A static Holstein distortion of the Hubbard model on the two-leg ladder at n = 1

Spin-½ electrons move on an infinite one-dimensional lattice with sites A, B, C and D in each cell. Each cell's bonds, with the far end's cell offset in brackets, are of two types:
  α (legs): A–C, B–D, C–A(1), D–B(1), with t = 1
  β (rungs): A–B, C–D, with t = 0.7
Each site has three bonds.

  H = −Σ_bonds t T_ij + Σ_sites (U/2) q_i²,

with T_ij = Σ_σ (c†_iσ c_jσ + h.c.) and q_i = n_i − 1. Here U = 4. There is n = 1 electron per site, and e is the ground-state energy per site. A static distortion adds u n_i to H on A and B, and subtracts it on C and D, at an elastic cost Ku² per site, with |u| ≤ 4. For which K does the minimum of Φ = e(u) + Ku² provably lie at u ≠ 0, and where?

Bounds on e, Φ and |u| are rounded outwards (lower ones down, upper ones up), and the limits on K down. Gaps come from the printed numbers.

Lower bounds come from Anderson's argument. In a symmetry-averaged state equivalent terms have equal means, so one cell of H − μ Σ q_i has the same mean as any cluster operator h with the same total coefficient for each type of term. That mean is at least the lowest level of h over all particle numbers. All sites are equivalent. At u ≠ 0 only the symmetries that keep the distortion count, so some types split. The coefficients are optimized on the sites A0 B0 C0 D0, and then on A0 B0 C0 D0 A1 B1 C1 D1, there with T_ij and S_i·S_j allowed on further pairs (S_i the spin at i), in 7 s a point. Sites are named by position, so B1 is site B of cell 1. Upper bounds are from matrix-product states of bond dimension up to 56. The gap between the two is given relative to the energy 0.629 that the undistorted trial state gains over uncorrelated sites, filled at random so as to minimize just the on-site terms. At u = 0 these have energy 0.

At u = 0, with sites numbered from 1 as listed, the coefficients on four sites round to
  h = −4(T_13 + T_24)/2 − 1.4(T_12 + T_34)/2 + 8(q_1² + q_2² + q_3² + q_4²)/4.
With 0, 1, 2, … electrons the lowest levels are about 8.00, 3.30, −0.81, −3.14, −4.969, −3.14, −0.81, 3.30, 8.00. The proved minimum gives e ≥ −4.9689/4 ≥ −1.243.

At u = 2, the coefficients on four sites, at μ = 0, round to
  h = −4(T_13 + T_24)/2 − 0.7 T_12 − 0.7 T_34 + 4(q_1² + q_2²)/2 + 4(q_3² + q_4²)/2 + 4(q_1 + q_2)/2 − 4(q_3 + q_4)/2.
The levels are about 8.00, 2.47, −2.26, −4.71, −6.425, −4.71, −2.26, 2.47, 8.00. The proved minimum gives e ≥ −6.4249/4 ≥ −1.607.

The table's other lower bounds, including all those on 8 sites, come from separate certificates that are not shown. Unless stated otherwise, what follows uses the better lower bound in each row.
u | lower bound, 4 sites | lower bound, 8 sites | upper bound | gap
0 | −1.243 | −0.712 | −0.629 | 13%
0.25 | −1.248 | −0.717 | – | –
0.5 | −1.264 | −0.732 | −0.645 | 14%
1 | −1.329 | −0.794 | −0.700 | 15%
1.5 | −1.441 | −0.908 | −0.808 | 16%
2 | −1.607 | −1.087 | −0.996 | 14%
2.5 | −1.827 | −1.339 | −1.277 | 9.9%
3 | −2.101 | −1.656 | −1.617 | 6.2%
4 | −2.783 | −2.431 | – | –

The lattice distorts if some trial state has Φ below the lower bound at u = 0:
  u = 0.5: −0.645 is too high
  u = 1: −0.700 is too high
  u = 1.5: (−0.712 + 0.808)/1.5² proves it for K < 0.042
  u = 2: (−0.712 + 0.996)/2² proves it for K < 0.071
  u = 2.5: (−0.712 + 1.277)/2.5² proves it for K < 0.090
  u = 3: (−0.712 + 1.617)/3² proves it for K < 0.100
So u ≠ 0 for every K < 0.100. The bound from four sites would reach K < 0.041. If the trial energy at u = 0 were exact, the limit would be 0.109.

A symmetry reverses u, and e is concave in u since H is linear in it. So between grid points e lies above the chords of the lower bounds. At K = 0.08 the best trial state has Φ ≤ −1.617 + 0.08 × 3² ≤ −0.897.
range of u | slope of the chord | Φ is at least | verdict
0 to 0.25 | −0.02 | −0.714 | excluded
0.25 to 0.5 | −0.06 | −0.714 | excluded
0.5 to 1 | −0.124 | −0.719 | excluded
1 to 1.5 | −0.228 | −0.729 | excluded
1.5 to 2 | −0.358 | −0.767 | excluded
2 to 2.5 | −0.504 | −0.839 | excluded
2.5 to 3 | −0.634 | −0.936 | possible
3 to 4 | −0.775 | −1.151 | possible
Solving for the crossings, and rounding outwards, leaves 2.77 ≤ |u| ≤ 4.

At K = 0.055, u = 3 gives Φ ≤ −1.122, which leaves 2.87 ≤ |u| ≤ 4. At K = 0.2, u = 0 gives Φ ≤ −0.629, which leaves |u| ≤ 0.86. At K = 0.5, u = 0 gives Φ ≤ −0.629, which leaves |u| ≤ 0.45.